Order of two Bloch levels at Z in a tetragonal lattice with space group P42₁2

A particle in the infinite continuum has H = −∇² + V, with

V = 0.2 C₁ − 0.2 C₂ − 0.1 C₃
C₁ = cos z
C₂ = cos x sin z − cos y sin z
C₃ = sin 2x sin y + sin x sin 2y

The coordinates are the phases bᵢ·r of the cell's reciprocal basis, so ∇² = ∂x² + ∂y² + 1.5∂z², with energies in units of ħ²b₁²/2m. Reciprocal vectors G = (h, j, l) have integer entries, and |G|² = h² + j² + 1.5l².

At Bloch vector k = (0, 0, 1/2), sector A is even under (x, y, z) → (−x + π, y + π, −z) and (−y + π, x + π, z). Sector B is even under (−y + π, x + π, z), and odd under (−x + π, y + π, −z). Bound their lowest levels, E_A and E_B, and Δ = E_B − E_A.

Bounds are rounded outwards (lower ones down, upper ones up). Percentages, and bounds on Δ for this V, come from the printed numbers.

Term by term V ≥ −(0.2×1 + 0.2×2 + 0.1×2) = −0.8, and subdividing the cell proves V ≥ v = −0.448.

Sector A has symmetrized waves of kinetic energy 0.375, 1.375, 2.375, …, of which ten are needed.

function | kinetic energy t | mean square
f₁ = cos(z/2) | 0.375 | 1/2
f₂ = cos x sin(z/2) − cos y sin(z/2) | 1.375 | 1/2
f₃ = cos x cos y cos(z/2) | 2.375 | 1/8
f₄ = cos(3z/2) | 3.375 | 1/2
f₅ = cos 2x cos(z/2) + cos 2y cos(z/2) | 4.375 | 1/2
f₆ = cos x sin(3z/2) − cos y sin(3z/2) | 4.375 | 1/2
f₇ = sin 2x sin y cos(z/2) + sin x sin 2y cos(z/2) | 5.375 | 1/4
f₈ = cos x cos y cos(3z/2) | 5.375 | 1/8
f₉ = cos 2x cos(3z/2) + cos 2y cos(3z/2) | 7.375 | 1/2
f₁₀ = sin 3x sin y sin(z/2) − sin x sin 3y sin(z/2) | 10.375 | 1/4

C₁f₁ = (1/2) f₁ + (1/2) f₄
C₂f₁ = (1/2) f₂ + (1/2) f₆
C₃f₁ = f₇
Vf₁ = 0.1 f₁ − 0.1 f₂ + 0.1 f₄ − 0.1 f₆ − 0.1 f₇
C₁f₂ = −(1/2) f₂ + (1/2) f₆
C₂f₂ = (1/2) f₁ − f₃ − (1/2) f₄ + (1/4) f₅ + f₈ − (1/4) f₉
C₃f₂ = (1/2) f₁₀
Vf₂ = −0.1 f₁ − 0.1 f₂ + 0.2 f₃ + 0.1 f₄ − 0.05 f₅ + 0.1 f₆ − 0.2 f₈ + 0.05 f₉ − 0.05 f₁₀

So f₁ has energy θ = 0.375 + 0.1 = 0.475, and squared couplings (after normalization) w₂ = 0.1² = 0.01, w₄ = 0.1² = 0.01, w₆ = 0.1² = 0.01 and w₇ = 0.1²/2 = 0.005. Orthogonal to f₁ and f₂, H ≥ t + v ≥ 2.375 − 0.448 = 1.927. So E = 0.4542 is a lower bound if the Schur complement of H − E on f₁ and f₂ is nonnegative. Each other function lowers that by at most the product of its couplings over t + v − E, which leaves 1/2 × [[a, b], [b, c]], with
a = 0.0208 − 0.01/2.4728 − 0.01/3.4728 − 0.005/4.4728 ≥ 0.01275
c = 0.8208 − 0.01/1.4728 − 0.01/2.4728 − 0.0125/3.4728 − 0.01/4.4728 − 0.0025/6.4728 − 0.00125/9.4728 ≥ 0.80361
|b| = |−0.1 − 0.01/2.4728 + 0.01/3.4728| ≤ 0.10117
As a > 0 and ac ≥ b², E_A ≥ 0.4542. From above, f₁ + u f₂ has energy (0.475 − 0.2 u + 1.275 u²)/(1 + u²), and u = 0.12 gives E_A ≤ 0.4627.

Sector B starts at t = 0.375, 1.375, 2.375, …, of which ten are needed.

function | t | mean square
g₁ = sin(z/2) | 0.375 | 1/2
g₂ = cos x cos(z/2) − cos y cos(z/2) | 1.375 | 1/2
g₃ = cos x cos y sin(z/2) | 2.375 | 1/8
g₄ = sin(3z/2) | 3.375 | 1/2
g₅ = cos 2x sin(z/2) + cos 2y sin(z/2) | 4.375 | 1/2
g₆ = cos x cos(3z/2) − cos y cos(3z/2) | 4.375 | 1/2
g₇ = sin 2x sin y sin(z/2) + sin x sin 2y sin(z/2) | 5.375 | 1/4
g₈ = cos x cos y sin(3z/2) | 5.375 | 1/8
g₉ = cos 2x sin(3z/2) + cos 2y sin(3z/2) | 7.375 | 1/2
g₁₀ = sin 3x sin y cos(z/2) − sin x sin 3y cos(z/2) | 10.375 | 1/4

C₁g₁ = −(1/2) g₁ + (1/2) g₄
C₂g₁ = (1/2) g₂ − (1/2) g₆
C₃g₁ = g₇
Vg₁ = −0.1 g₁ − 0.1 g₂ + 0.1 g₄ + 0.1 g₆ − 0.1 g₇
C₁g₂ = (1/2) g₂ + (1/2) g₆
C₂g₂ = (1/2) g₁ − g₃ + (1/2) g₄ + (1/4) g₅ − g₈ + (1/4) g₉
C₃g₂ = (1/2) g₁₀
Vg₂ = −0.1 g₁ + 0.1 g₂ + 0.2 g₃ − 0.1 g₄ − 0.05 g₅ + 0.1 g₆ + 0.2 g₈ − 0.05 g₉ − 0.05 g₁₀

Here θ = 0.375 − 0.1 = 0.275, and w₂ = 0.1² = 0.01, w₄ = 0.1² = 0.01, w₆ = 0.1² = 0.01 and w₇ = 0.1²/2 = 0.005. Keeping g₁ and g₂, with E = 0.2592 below 2.375 − 0.448:
a = 0.0158 − 0.01/2.6678 − 0.01/3.6678 − 0.005/4.6678 ≥ 0.00825
c = 1.2158 − 0.01/1.6678 − 0.01/2.6678 − 0.0125/3.6678 − 0.01/4.6678 − 0.0025/6.6678 − 0.00125/9.6678 ≥ 1.2
|b| = |−0.1 + 0.01/2.6678 − 0.01/3.6678| ≤ 0.09898
As a > 0 and ac ≥ b², E_B ≥ 0.2592. From above, g₁ + u g₂ has energy (0.275 − 0.2 u + 1.475 u²)/(1 + u²), and u = 0.083 gives E_B ≤ 0.2668.

So far −0.2035 ≤ Δ ≤ −0.1874, which already puts B lower. Now let P project on a sector's n functions of least kinetic energy, listed above or not. Ritz's upper bound ignores the rest. Schur's lower bound keeps the couplings to them, but lowers V to −0.448 among them. Aronszajn's lowers W = V + 0.448 ≥ 0 to WP(PWP)⁻¹PW, and also bounds the second level, which Temple's inequality needs.

sector | n | Ritz (upper) | Schur | Aronszajn | Temple | (upper − best lower)/splitting | time
A | 1 | 0.475 | 0.446 | 0.447 | 0.403 | 14% | 5 ms
A | 3 | 0.4627 | 0.4542 | 0.4544 | 0.4311 | 4.3% | 5 ms
A | 9 | 0.455375 | 0.455357 | 0.455358 | 0.455209 | 0.0087% | 4 ms
A | 20 | 0.45535907 | 0.45535876 | 0.45535876 | 0.45535429 | 0.00016% | 6 ms
B | 1 | 0.275 | 0.252 | 0.253 | 0.224 | 11% | 5 ms
B | 3 | 0.2667 | 0.2592 | 0.2594 | 0.2455 | 3.7% | 4 ms
B | 9 | 0.2601498 | 0.2601401 | 0.2601402 | 0.2600793 | 0.0049% | 5 ms
B | 20 | 0.26014105 | 0.26014063 | 0.26014063 | 0.26013657 | 0.00022% | 5 ms

Hence −0.19521844 ≤ Δ ≤ −0.19521771, and B is lower. Among all the levels at this k (uncertified), E_A is band 2 and E_B is band 1.

First-order perturbation theory gives Δ = −0.2. Second order gives 0.475 − 0.01/1 − 0.01/3 − 0.01/4 − 0.005/5 ≈ 0.45817 for A, which is provably too high, by about 1.4% of |Δ|. For B it gives 0.275 − 0.01/1 − 0.01/3 − 0.01/4 − 0.005/5 ≈ 0.25817, which is provably too low, by about 1.0% of |Δ|.

With λV in place of V, second order predicts Δ ≈ −0.2 λ.

λ | predicted | certified Δ
−1 | 0.200 | [0.195, 0.196]
0.25 | −0.0500 | [−0.0500, −0.0499]
0.5 | −0.100 | [−0.0995, −0.0994]
1 | −0.200 | [−0.196, −0.195]
2 | −0.400 | [−0.361, −0.360]
4 | −0.800 | [−0.506, −0.505]